Whole electrons as constraints: SbF⁺ as its bond stretches, (7e, 6o)

The bond length is set to r = 1.89, 3.8, 4.7 and 6 Å. At each point H is the Coulomb Hamiltonian of 7 electrons in the 6 active orbitals of a ²B₁ CASSCF/def2-SVP (core potential on Sb) solution, with 12 inner orbitals (7 a₁, 1 a₂, 2 b₁, 2 b₂) kept full. This finite model is defined by its integrals in double precision, and its lower bounds say nothing about the continuum.

The active orbitals are rotated to diagonalize their Löwdin population on one side of the bond, A (Sb), assigned to A if that exceeds ½, and made natural within each side. At 6 Å, A has orbitals 1 and 2 of these (C2v labels), where outer means beyond the valence shells:
1 (a₁): Sb 5pσ
2 (b₁): Sb 5pπ
3 (b₁): F 2pπ
4 (b₂): F 2pπ
5 (a₁): F 2pσ
6 (b₂): outer F pπ

E(r) is H's lowest doublet eigenvalue, in millihartree (mEh) from −338.370 hartree, and the stretching energy is E(6 Å) − E(1.89 Å). Do the density-matrix lower bounds share out fractions of an electron, and what does it buy to forbid that?

Energy bounds are rounded outwards (lower ones down, upper ones up). The gaps and percentages that follow come from the printed numbers.

⟨H⟩ is linear in the one- and two-electron density matrices (the moments), so its minimum under conditions that every state obeys is a lower bound, here certified in interval arithmetic. The minimizing moments are called the optimum. With annihilators a, occupations n = a†a and their total N, ⟨B†B⟩ ≥ 0 for any linear combination B of monomials aa (D), a†a† (Q) or a†a (G). For aaa (T1) or a†aa (T2), the three-electron terms cancel in ⟨B†B + BB†⟩ ≥ 0. With S_z = S = 1/2, the sum rules are ⟨X(N↑ − 4)⟩ = ⟨X(N↓ − 3)⟩ = ⟨XS₊⟩ = 0 for X = 1 or a†a.

A count K, meaning a sum of occupations with integer coefficients, has integer eigenvalues, so ⟨(K − j)(K − j − 1)⟩ ≥ 0 for every whole j. This cut is linear in the moments. It says that if ⟨K⟩ has the fractional part f, then K's variance is at least f(1 − f), where G only asks for 0.

Full CI gives a numerically exact trial state Ψ, and a stretching energy of 125.897 mEh. Each lower bound below is followed by its gap to the trial energy, as a share of that. N_A counts the active electrons on A, and is listed by its mean and variance (rounded and uncertified).
r | E ≤ | N_A in Ψ | E ≥ by DQG | its N_A | E ≥ by DQG+T1+T2 | its N_A
1.89 Å | −0.092 | 2.008, 0.505 | −1.378 (1.0%) | 2.011, 0.500 | −0.308 (0.17%) | 2.009, 0.504
3.8 Å | 125.853 | 2.000, 0.003 | 124.753 (0.87%) | 2.000, 0.004 | 125.845 (0.0064%) | 2.000, 0.003
4.7 Å | 126.069 | 2.000, 0.000 | 125.302 (0.61%) | 2.001, 0.001 | 126.065 (0.0032%) | 2.000, 0.000
6 Å | 125.805 | 2.000, 0.000 | 125.129 (0.54%) | 2.001, 0.000 | 125.802 (0.0024%) | 2.000, 0.000
At 6 Å neither optimum clearly breaks the cut for N_A, but other counts can still be too sharp. (A's number of orbitals is 2 at 6 Å but 3 at 1.89 Å, which shifts N_A between rows by itself.)

At 6 Å, Ψ has the leading weights |112210⟩ 0.9966, |112012⟩ 0.0032, |112111⟩ 0.0002 (digits are occupations), and the mean occupations 1.00, 1.00, 2.00, 1.99, 1.00, 0.01. The DQG optimum has 1.00, 1.00, 2.00, 1.99, 1.00, 0.01. A search over coefficients 0 and ±1 now adds, at first one at a time, cuts that are violated by over 0.001 (n with no arrow counts both spins). Each line describes the optimum under the cuts above it, only the first few are shown, and a sum marked ≈ was taken before rounding. From DQG, each line's cut is the best of up to six tried.

From DQG, where E ≥ 125.129:
K = n₃ + n₄ + n₅ + n₆↓ − n₁ has the mean 3.9952 and the variance 0.0013, below 0.9952×0.0048 = 0.0048 (in Ψ, 3.9967 and 0.0033). Imposing ⟨(K − 3)(K − 4)⟩ ≥ 0 gives E ≥ 125.141, with 1.8% of the gap closed.
K = n₁ + n₃ + n₄ + n₅ + n₆↓ − n₂ has the mean 4.9952 and the variance 0.0002, below 0.9952×0.0048 = 0.0048 (in Ψ, 4.9967 and 0.0033). Imposing ⟨(K − 4)(K − 5)⟩ ≥ 0 gives E ≥ 125.166, with 5.5% of the gap closed so far.
K = n₃ + n₄ + n₅ + n₆↓ − n₁ − n₂ has the mean 2.9951 and the variance 0.0019, below 0.9951×0.0049 = 0.0049 (in Ψ, 2.9967 and 0.0033). Imposing ⟨(K − 2)(K − 3)⟩ ≥ 0 gives E ≥ 125.221, with 14% of the gap closed so far.

At 3.8 Å, the orbitals are 1 [Sb 5pπ, b₁], 2 [Sb 5pσ, a₁], 3 [F 2pπ, b₁], 4 [F 2pπ, b₂], 5 [F 2pσ, a₁] and 6 [outer F pπ, b₂], with the first 2 on A. Ψ has the leading weights |112210⟩ 0.993, |112012⟩ 0.0032, |102220⟩ 0.0018, |122200⟩ 0.0013, and the mean occupations 1.00, 1.00, 2.00, 1.99, 1.00, 0.01. The DQG optimum has 1.00, 1.00, 2.00, 1.99, 1.00, 0.01.

From DQG, where E ≥ 124.753:
K = n₁ + n₃↓ + n₄↑ + n₆↓ − n₂↓ − n₄↓ − n₆↑ has the mean 1.8203 and the variance 0.1461, below 0.8203×0.1797 = 0.1474 (in Ψ, 1.8235 and 0.1459). Imposing ⟨(K − 1)(K − 2)⟩ ≥ 0 gains next to nothing.

The lower bounds after up to 24 such cuts each (at most 12 a round), with the share of each gap that the cut for N_A alone closes, and that all of them close (– if the search found none violated by over 0.001 at the start, or there was no gap):
r | DQG and cuts | N_A alone | all cuts | DQG+T1+T2 and cuts | N_A alone | all cuts
1.89 Å | −1.378 (1.0%) | – | – | −0.308 (0.17%) | – | –
3.8 Å | 124.753 (0.87%) | – | 0% | 125.845 (0.0064%) | – | –
4.7 Å | 125.366 (0.56%) | – | 8.3% | 126.065 (0.0032%) | – | –
6 Å | 125.227 (0.46%) | – | 14% | 125.802 (0.0024%) | – | –

At 6 Å, DQG with cuts (7.8 s, the whole search included) is still looser than DQG+T1+T2 without (1.8 s). In this orbital space the stretching energy is at least 125.129 − (−0.092) = 125.221 mEh by DQG, and at least 125.802 − (−0.092) = 125.894 by DQG+T1+T2.